Bounds on the magnetization curve of the spin-1/2 Heisenberg antiferromagnet on the triangle-decorated CdSO₄ net, J = (1, 1, 1, 1)

Spins 1/2 sit on the infinite CdSO₄ net with an extra site joined to both ends of every bond. Its 3D cell has six sites (A1, A2, B1, B2, C1, C2), and A1(1,0,0) is A1 shifted by (1,0,0) cells. Each cell's twelve bonds form four symmetry classes:
class 1, J₁ = 1: A1–A1(1,0,0), A2–A2(0,1,0) (original bonds, making chains)
class 2, J₂ = 1: A1–B1, A1–B1(−1,0,0), A2–B2, A2–B2(0,1,0) (making chains)
class 3, J₃ = 1: A1–A2, A1–A2(0,0,−1) (original bonds, making chains)
class 4, J₄ = 1: A1–C1, A1–C2, A2–C1, A2–C2(0,0,1) (making chains)
H = Σ J Sᵢ·Sⱼ − h Σ Sᶻᵢ counts each bond once, with ħ = 1. Bound the ground-state energy per site e at every h ≥ 0, and the field h* at which all spins become polarized.

Decimal bounds and ranges are rounded outwards (lower ends down, upper ends up). Gaps come from the rounded bounds.

Let c₁, c₂, c₃, c₄ be the mean of ⟨S·S⟩ over each class, and m that of ⟨Sᶻ⟩, which by site letter is m = (1/3)m(A) + (1/3)m(B) + (1/3)m(C). Then e = (1/3)c₁ + (2/3)c₂ + (1/3)c₃ + (2/3)c₄ − hm. A piece with total spin T has Tᶻ ≤ T, so any rising line under its levels, plotted against T, is an operator inequality in Tᶻ. Averaged over the piece's symmetry copies, it holds for these means in any state. S₁, S₂, … are a piece's spins as listed, and a sum of spins shares its letter with its quantum number.

The bond A1–A1(1,0,0) has levels −3/4, 1/4 at T = 0, 1, so c₁ ≥ max[−3/4, 2m(A) − 3/4].
The bond A1–B1 likewise gives c₂ ≥ max[−3/4, m(A) + m(B) − 3/4].
The bond A1–A2 likewise gives c₃ ≥ max[−3/4, 2m(A) − 3/4].
The bond A1–C1 likewise gives c₄ ≥ max[−3/4, m(A) + m(C) − 3/4].
(a) On the triangle {A1, B1, A1(1,0,0)}, T = S₁+S₂+S₃ gives S₁·S₂ + S₁·S₃ + S₂·S₃ = (1/2)T(T+1) − 9/8. Its lowest level for each T is −3/4, 3/4 at T = 1/2, 3/2, and Tᶻ averages to 2m(A) + m(B). So
  c₁ + 2c₂ ≥ max[−3/4, 3m(A) + (3/2)m(B) − 3/2].
(b) The triangle {A1, A2, C1} has the levels of (a), and Tᶻ averages to 2m(A) + m(C). So
  c₃ + 2c₄ ≥ max[−3/4, 3m(A) + (3/2)m(C) − 3/2].
(c) On the bow tie {A1, A2, C1, C2, A2(0,0,−1)}, K = S₂+S₃, L = S₄+S₅, M = K+L and T = S₁+M give S₁·M + S₄·S₅ + S₂·S₃ = (1/2)T(T+1) − (1/2)M(M+1) + (1/2)L(L+1) + (1/2)K(K+1) − 15/8. Its lowest level for each T is −3/2, −1, 3/2 at T = 1/2, 3/2, 5/2, and Tᶻ averages to 3m(A) + 2m(C). So
  2c₃ + 4c₄ ≥ max[−3/2, (3/2)m(A) + m(C) − 7/4, (15/2)m(A) + 5m(C) − 19/4].

Minimizing e under these, with c₁ ≤ 1/4, c₂ ≤ 1/4, c₃ ≤ 1/4, c₄ ≤ 1/4, |m(A)| ≤ 1/2, |m(B)| ≤ 1/2 and |m(C)| ≤ 1/2, gives a broken line:
h | optimal c₁, c₂, c₃, c₄ | optimal m(A), m(B), m(C) | e ≥
0 to 3/4 | 1/12, −5/12, 1/12, −5/12 | −1/6, 1/2, 1/2 | −1/2 − (5/18)h
3/4 to 15/4 | −1/4, −1/4, −1/8, −1/4 | 0, 1/2, 1/2 | −11/24 − (1/3)h
15/4 to 6 | −7/36, −7/36, −7/36, −7/36 | 1/18, 1/2, 1/2 | −7/18 − (19/54)h
above 6 | 1/4, 1/4, 1/4, 1/4 | 1/2, 1/2, 1/2 | 1/2 − (1/2)h
As e is concave in h, and its slope is at least −1/2, only the corners need proof, each by a positive combination of the inequalities:
  h = 0: e = (1/3)(c₁ + 2c₂) + (1/3)(c₃ + 2c₄) ≥ −1/4 − 1/4 = −1/2
  h = 3/4: e = (1/4)(−m(B)) + (1/12)(−m(C)) + (1/3)(c₁ + 2c₂) + (1/12)(4c₃ + 8c₄ − 3m(A) − 2m(C)) ≥ −1/8 − 1/24 − 1/4 − 7/24 = −17/24
  h = 15/4: e = (3/4)(−m(B)) + (13/12)(−m(C)) + (1/6)(2c₁ + 4c₂ − 6m(A) − 3m(B)) + (1/12)(4c₃ + 8c₄ − 3m(A) − 2m(C)) ≥ −3/8 − 13/24 − 1/2 − 7/24 = −41/24
  h = 6: e = (3/2)(−m(B)) + (3/2)(−m(C)) + (1/6)(2c₁ + 4c₂ − 6m(A) − 3m(B)) + (1/6)(2c₃ + 4c₄ − 6m(A) − 3m(C)) ≥ −3/4 − 3/4 − 1/2 − 1/2 = −5/2

Trial states give upper bounds. In the cone state the spins have azimuth 0° at A1, 120° at A2, 120° at B1, 0° at B2, 240° at C1, 240° at C2, advancing by 240°, 240° and 0° per cell along the axes, and one polar angle θ. So e ≤ −(1/4) sin²θ + (1/2) cos²θ − (1/2)h cos θ, which is least at cos θ = (1/3)h, up to 1.
State 1 has A1 down and the rest up: c₁ = 1/4, c₂ = 0, c₃ = −1/4, c₄ = 0 and m = 1/3, so e ≤ −(1/3)h.
State 2 has all spins up: c₁ = 1/4, c₂ = 1/4, c₃ = 1/4, c₄ = 1/4 and m = 1/2, so e ≤ 1/2 − (1/2)h.

The pieces are added one at a time below. Gaps are relative to 0.250, the size of the trial energy at h = 0. The last column is what the inequalities allow once e is at most the trial energy, before that is rounded.
h | e ≥ from bonds | with (a) | with (b) | with (c) | e ≤ | gap | m over its saturated value
0 | −1.500 | −1.000 | −0.500 | −0.500 | −0.250 (cone) | 100% | ≤ 0.75
1 | −1.667 | −1.167 | −0.834 | −0.792 | −0.333 (state 1) | 184% | ≤ 0.87
2 | −1.834 | −1.334 | −1.167 | −1.125 | −0.666 (state 1) | 184% | 0.16 to 0.92
3 | −2.000 | −1.667 | −1.500 | −1.459 | −1.000 (state 2) | 184% | 0.33 to 1.00
4 | −2.167 | −2.000 | −1.834 | −1.797 | −1.500 (state 2) | 119% | 0.50 to 1.00
5 | −2.500 | −2.334 | −2.167 | −2.149 | −2.000 (state 2) | 60% | 0.60 to 1.00

Above h = 6 the lower bound equals the polarized state's energy, so h* ≤ 6. The cone is lower than that state up to h = 3. Small tilts εu, with u = 1, −1, 0, 0, 0, 0 on A1, A2, B1, B2, C1, C2 and reversed with each step along the first or second axis, do better. As Σ(uᵢ − uⱼ)² is 8, 4, 8 and 4 by class, they change a cell's energy by ε²/2 times hΣSᵢuᵢ² − ΣJSᵢSⱼ(uᵢ − uⱼ)² = h − 6, which is negative for h < 6. So h* = 6 exactly.